The head of the 1 ← 0 band of ³⁶Ar¹⁹F⁺

For the ¹Σ⁺ state of ³⁶Ar¹⁹F⁺, let ρ = r/(1.631 Å) > 0 be the scaled bond length and z = 1 − 1/ρ. At rotational quantum number J, in cm⁻¹,

H_J = 0.5097(−d²/dρ² + J(J + 1)/ρ²) + V, V = 256000z² − 340000z³ − 411000z⁴ − 949000z⁵ + 9200000z⁶.

The constant B = 0.5097 belongs to the reduced mass 12.432 u. V was fitted to CCSD(T)/def2-TZVPP energies from 1.42 to 1.97 Å (rms error 5 cm⁻¹ about its unrounded minimum) and made to keep a single well outside that range; the rounded numbers define H_J.

Its eigenvalues are E(v, J), v = 0, 1, …. The R branch has lines R(J) = E(1, J + 1) − E(0, J). Find a J at which they stop rising and turn back, and prove it. All claims are about this model, not about experiment.

Bounds, including derived ones, are rounded outwards (lower ones down, upper ones up). Widths come from the rounded bounds, not all of which are printed.

An uncertified grid solution has rotational constants B₀ = 0.507157 and B₁ = 0.501985. With m = J + 1 the lines are then near 709.51 + 1.009142m − 0.005172m², highest at J ≈ 96.6. The centrifugal term −4Dm³, with D = 0.5097²/256000 = 1.01×10⁻⁶, moves this to 87.4, and the grid's own lines peak at J = 83. A proof needs opposite signs for

R(83) − R(82) = E(1, 84) − E(1, 83) − E(0, 83) + E(0, 82),
R(84) − R(83) = E(1, 85) − E(1, 84) − E(0, 84) + E(0, 83).

Upper bounds alone decide neither. Sharp lower bounds up to v = 1 need a rough one on v = 2. Sturm's theorem gives V ≥ 158000(z + 0.005)² − 11 on z < 1. This Kratzer potential has the exact levels 158000·1.005²·(1 − g/n²) − 11, with g = 158000/0.5097 = 309986.266 and n = v + ½ + √(g + (J + ½)²). Hence E(2, 82) ≥ 4795.6 (n = 565.343243), E(2, 83) ≥ 4876.3 (n = 565.490689), E(2, 84) ≥ 4957.9 (n = 565.639873) and E(2, 85) ≥ 5040.4 (n = 565.790792).

At J = 84, the 2 functions ρ^(684 + k) exp(−670ρ), k = 0, 1, have Ritz values θ = 3928.23, 4600.34, rounded up. The residuals (H − θᵢ)φᵢ of the Ritz vectors have the Gram matrix

G ≈ [297.6, −89.91; −89.91, 1144].

The distances to 4957.9 are d = 1030, 357.6. Lehmann's lower bounds are the eigenvalues of the matrix form of Temple's formula,

θᵢδᵢⱼ − Gᵢⱼ/√(dᵢdⱼ) ≈ [3927.94, 0.15; 0.15, 4597.13],

namely E(0, 84) ≥ 3927.94 and E(1, 84) ≥ 4597.13.

The table's first two rows take their upper bounds from ρ^684 to ρ^685, times exp(−670ρ), and each later row adds one power at either end. Widths of enclosures are relative to 2B = 1.0194, the spacing of lines near the band's origin. Bounds that are not printed are kept to 7 decimals. Lehmann's times leave out optimizing the Kratzer potential and the exponents.

lower bounds | width of E(0, 84) | width of E(1, 84) | R(83) − R(82) | R(84) − R(83) | time
Kratzer | 6820% | 18700% | [−260, 260] | [−260, 261] | 200 ms
Lehmann, 2 functions | 28% | 315% | [−3.6, 3.6] | [−3.6, 3.6] | 20 ms
Lehmann, 4 functions | 0.18% | 306% | [−3.2, 3.2] | [−3.2, 3.2] | 20 ms
Lehmann, 6 functions | 0.028% | 0.60% | [0.007, 0.021] | [−0.007, 0.007] | 30 ms
Lehmann, 8 functions | 3.9×10⁻⁵% | 0.048% | [0.01359, 0.01450] | [−0.0008, 0.0004] | 30 ms
Lehmann, 10 functions | 9.8×10⁻⁶% | 0.00088% | [0.014066, 0.014084] | [−0.000165, −0.000145] | 40 ms
Lehmann, 12 functions | 9.8×10⁻⁶% | 2.9×10⁻⁵% | [0.0140749, 0.0140756] | [−0.0001547, −0.0001539] | 50 ms

Both signs are first decided with 10 functions. The last row gives

J | E(0, J) | E(1, J + 1) | R(J)
82 | [3763.5002598, 3763.5002599] | [4517.9124134, 4517.9124136] | [754.4121535, 754.4121538]
83 | [3845.3281217, 3845.3281218] | [4599.7543505, 4599.7543508] | [754.4262287, 754.4262291]
84 | [3928.0833486, 3928.0833487] | [4682.5094231, 4682.5094234] | [754.4260744, 754.4260748]

So the R branch of ³⁶Ar¹⁹F⁺ turns back at J = 83, about 44.9 cm⁻¹ above the band's origin. The rigid estimate 96.6 is 14 lines too late, and the corrected one, 87.4, is 4 lines too late.

Gaps and ratios use the printed bounds unless stated. Intermediate decimals and uncertified values are each rounded from full precision, but the formula for the lines and both estimates of J use the printed constants.